Free energy of a spin-1/2 Heisenberg cluster of seven sites

Quantum spins a, b, c, d, e, f, g of size 1/2 have H = ΣJ S·S′ = a·b + a·c + a·e + b·c + b·d + b·f + c·d + c·f + f·g. With ħ and Boltzmann's constant 1, bound F = −T ln Z at T = 1.

Bounds are rounded outwards (lower ones down, upper ones up), and the gaps between them come from the printed numbers.

There are 2⁷ = 128 states. With X = S(S + 1) = 3/4, the means mₙ of Hⁿ over them are m₁ = 0, m₂ = ΣJ²XX′/3 = (9×(3/4)²)/3 = 27/16 and, with three triangles, abc, bcd and bcf, m₃ = (2/3)ΣΠ(JX) − ΣJ³XX′/6 = (2/3)(3×27/64) − (81/16)/6 = 0. Exact integer traces give the next ones as 1677/256, −75/32, 141495/4096, −8211/256.

Adding angular momenta, a·(b + c + e) ≥ −5/4, (b·c + b·d + c·d) ≥ −3/4 and f·(b + c + g) ≥ −5/4, so H ≥ −13/4. Parallel spins give the ceiling 9/4.

Z/128 is the mean over the spectrum of φ(x) = exp(−x), whose derivatives alternate in sign. A Gauss, Radau or Lobatto rule replaces the spectrum by a few weighted nodes with the same first K moments. It fixes none, one or both of those two ends as nodes, and the others are the roots of an orthogonal polynomial. By Hermite's remainder it overestimates Z if it has a node at −13/4, and otherwise underestimates it.
K = 2: Radau gives (27/196) φ(−13/4) + (169/196) φ(27/52) ≈ 3.553 + 0.513, so F ≥ −6.255.
   Radau gives (3/4) φ(−3/4) + (1/4) φ(9/4) ≈ 1.588 + 0.026, so F ≤ −5.330.
K = 3: Lobatto gives (81/1298) φ(−13/4) + (750/1003) φ(−3/10) + (71/374) φ(9/4) ≈ 1.609 + 1.009 + 0.020, so F ≥ −5.823.
   Gauss, from the roots of 16x² − 27, gives 0.5000 φ(−3√3/4) + 0.5000 φ(3√3/4) ≈ 1.833 + 0.136, so F ≤ −5.529.
K = 4: Radau, from the roots of 10224x² − 8216x − 12987, gives 0.035052 φ(−13/4) + 0.59689 φ(−0.7947) + 0.36806 φ(1.598) ≈ 0.904 + 1.321 + 0.074, so F ≥ −5.685.
   Radau, from the roots of 432x² + 632x − 255, gives 0.2832 φ(−1.792) + 0.5755 φ(0.3293) + (79/559) φ(9/4) ≈ 1.700 + 0.414 + 0.015, so F ≤ −5.607.
K = 5: Lobatto, from the roots of 54096x² + 25296x − 48085, gives 0.022472 φ(−13/4) + 0.42520 φ(−1.2052) + 0.43457 φ(0.73756) + 0.11776 φ(9/4) ≈ 0.580 + 1.419 + 0.208 + 0.012, so F ≥ −5.650.
   Gauss, from the roots of x³ + 0.6329x² − 3.882x − 1.068, gives 0.15607 φ(−2.1855) + 0.57227 φ(−0.2684) + 0.27166 φ(1.821) ≈ 1.388 + 0.748 + 0.044, so F ≤ −5.631.
K = 6: Radau, from the roots of x³ − 0.50348x² − 2.9687x + 0.37546, gives 0.01601 φ(−13/4) + 0.2805 φ(−1.557) + 0.4820 φ(0.1245) + 0.2215 φ(1.936) ≈ 0.413 + 1.331 + 0.426 + 0.032, so F ≥ −5.642.
   Radau, from the roots of x³ + 2.08426x² − 1.75868x − 1.92473, gives 0.090402 φ(−2.4804) + 0.4935 φ(−0.7048) + 0.3169 φ(1.101) + 0.09915 φ(9/4) ≈ 1.080 + 0.999 + 0.105 + 0.010, so F ≤ −5.637.

Twenty traces took <0.01 s. Gaps are relative to −T ln 128 − F, which is 0.787 at the last row's midpoint.
K | F ≥ | F ≤ | gap
6 | −5.6414 | −5.6379 | 0.44%
7 | −5.63964 | −5.63906 | 0.074%
8 | −5.639386 | −5.639298 | 0.011%
9 | −5.639344 | −5.639331 | 0.0017%
10 | −5.6393386 | −5.6393370 | 0.00020%
11 | −5.63933771 | −5.63933754 | 2.2×10⁻⁵%
For the lower bound at K = 6, the bond-by-bond floor −27/4 gives −5.6571, and the floor −3.05 from a certified diagonalization gives −5.6407.

The susceptibility has χT = tr M²e^(−H/T)/Z, with M = ΣSᶻ. The same rules bound that trace, on the spectrum weighted by M², and it is divided by the opposite bound on Z. The mean of M² over all states is ΣX/3 = 7/4, that of M²H is (2/9)ΣJXX′ = 9/8, and higher powers of H give 229/64, 627/128, 14411/1024, 44229/2048. With K = 12:
T | F ≥ | F ≤ | χT ≥ | χT ≤
4 | −19.618 | −19.617 | 1.489 | 1.490
2 | −10.118 | −10.117 | 1.272 | 1.273
1 | −5.640 | −5.639 | 0.947 | 0.948
1/2 | −3.810 | −3.809 | 0.561 | 0.562
1/4 | −3.269 | −3.265 | 0.30 | 0.32